The transverse-field Ising model on a ring of 5 linked triangles, at Γ = 3

With Pauli matrices on 15 sites, H = C − Γ Σ Xᵢ and C = Σ J ZᵢZⱼ over 20 bonds:
J = 2 on 1–2, 1–15, 3–4, 4–5, 6–7, 7–8, 9–10, 10–11, 12–13, 13–14
J = 1 on 1–3, 4–6, 7–9, 10–12, 13–15
J = −1 on 2–3, 5–6, 8–9, 11–12, 14–15
Bound the lowest energy E₀.

Bounds are rounded outwards (lower ones down, upper ones up), and the values g(b) are rounded down before they are summed. Errors come from the printed bounds.

C is least, −30, in 2 configurations, such as {1,4,7,10,13} down. So −30 − 15×3 = −75 ≤ E₀ ≤ −45, the energy with every X = 1. Give each site half of its bonds' energy, of size at most ½Σ|J|. Xᵢ anticommutes with that, so E₀ ≥ −5×√(3² + 1.5²) − 5×√(3² + 2²) − 5×√(3² + 2.5²) ≥ −54.324.

No off-diagonal element is positive, so E₀ ≥ min Hψ/ψ over configurations, for any ψ > 0 (Barta). Take ψ = r^(C/2) with r = 0.846. If flipping site i raises C by 2bᵢ, then Hψ/ψ = Σ g(bᵢ) with g(b) = −b/2 − 3×0.846ᵇ, which is at least −3.801 at b = 5, −3.537 at 4, −3.317 at 3, −3.148 at 2, −3.038 at 1, −3 at 0, −3.047 at −1, −3.192 at −2, −3.455 at −3, −3.857 at −4, −4.423 at −5. The worst configuration at 8 of the 24 values of C:
C | configurations | down spins of the worst | Hψ/ψ
−30 | 2 | {1,4,7,10,13} | 5g(5) + 5g(4) + 5g(3) ≥ −53.275
−24 | 10 | {1,2,4,7,10,13} | 4g(5) + 4g(4) + 4g(3) + g(2) + g(1) + g(−3) ≥ −52.261
−22 | 90 | {1,3,4,7,10,13} | 3g(5) + 4g(4) + 5g(3) + 2g(1) + g(−4) ≥ −52.069
−10 | 1120 | {1,4,7} | 3g(5) + 2g(4) + 3g(3) + g(2) + g(0) + 2g(−1) + g(−2) + 2g(−5) ≥ −52.708
−2 | 3280 | {1,3,4,5,6,8,9,11} | g(5) + g(4) + 3g(3) + 2g(2) + 2g(1) + 2g(−1) + 2g(−4) + 2g(−5) ≥ −52.315
6 | 2720 | {1,4,5} | g(5) + g(4) + g(3) + g(2) + g(1) + 3g(−1) + 3g(−2) + g(−3) + 3g(−5) ≥ −52.282
10 | 1522 | {1} | g(5) + g(3) + g(2) + g(0) + 4g(−1) + 3g(−2) + 4g(−5) ≥ −52.722
20 | 32 | {} | 5g(−1) + 5g(−2) + 5g(−5) ≥ −53.31
The other 16 values of C give at least −52.715, so Barta's bound is E₀ ≥ −53.31.

The eigenvector certifies −49.76067 ≤ E₀ ≤ −49.76066. It has mean X ≈ 0.87, and weight ≈ 0.015 on the 2 minima of C. Optimized Barta and Rayleigh bounds, with sizes counted after symmetry, and errors from that upper end relative to the 4.76066 that it gains below −45:
  log ψ ∝ C (1 parameter): −53.277 (74%) and −49.597 (3.4%)
  a weight per bond (4 parameters): −52.386 (55%) and −49.613 (3.1%)
  + ZᵢZⱼ at distance 2 (8 parameters, 0.1 s): −50.891 (24%) and −49.738 (0.48%)
  + all ZᵢZⱼ (21 parameters, 0.2 s): −50.327 (12%) and −49.7569 (0.079%)
  + any function of each bᵢ (23 parameters, 0.3 s): −50.044 (6.0%) and −49.7591 (0.033%)
Minimizing ⟨H⟩ subject only to ⟨O†O⟩ ≥ 0 needs no enumeration. It gives −50.157 (8.3%; 66 moments) with O spanned by 1 and single Paulis, −50.157 (8.3%; 149 moments) with bond ZZ too and −49.784 (0.49%; 1039 moments, 0.8 s) with all bond strings.

The two simple lower bounds at other fields, each retuned:
Γ | anticommutation ≥ | r | Barta ≥ | E₀ ≤
0.25 | −30.25 | 0.494 | −30.27 | −30.12
1 | −33.66 | 0.678 | −33.34 | −31.97
10 | −153.09 | 0.9504 | −152.49 | −151.29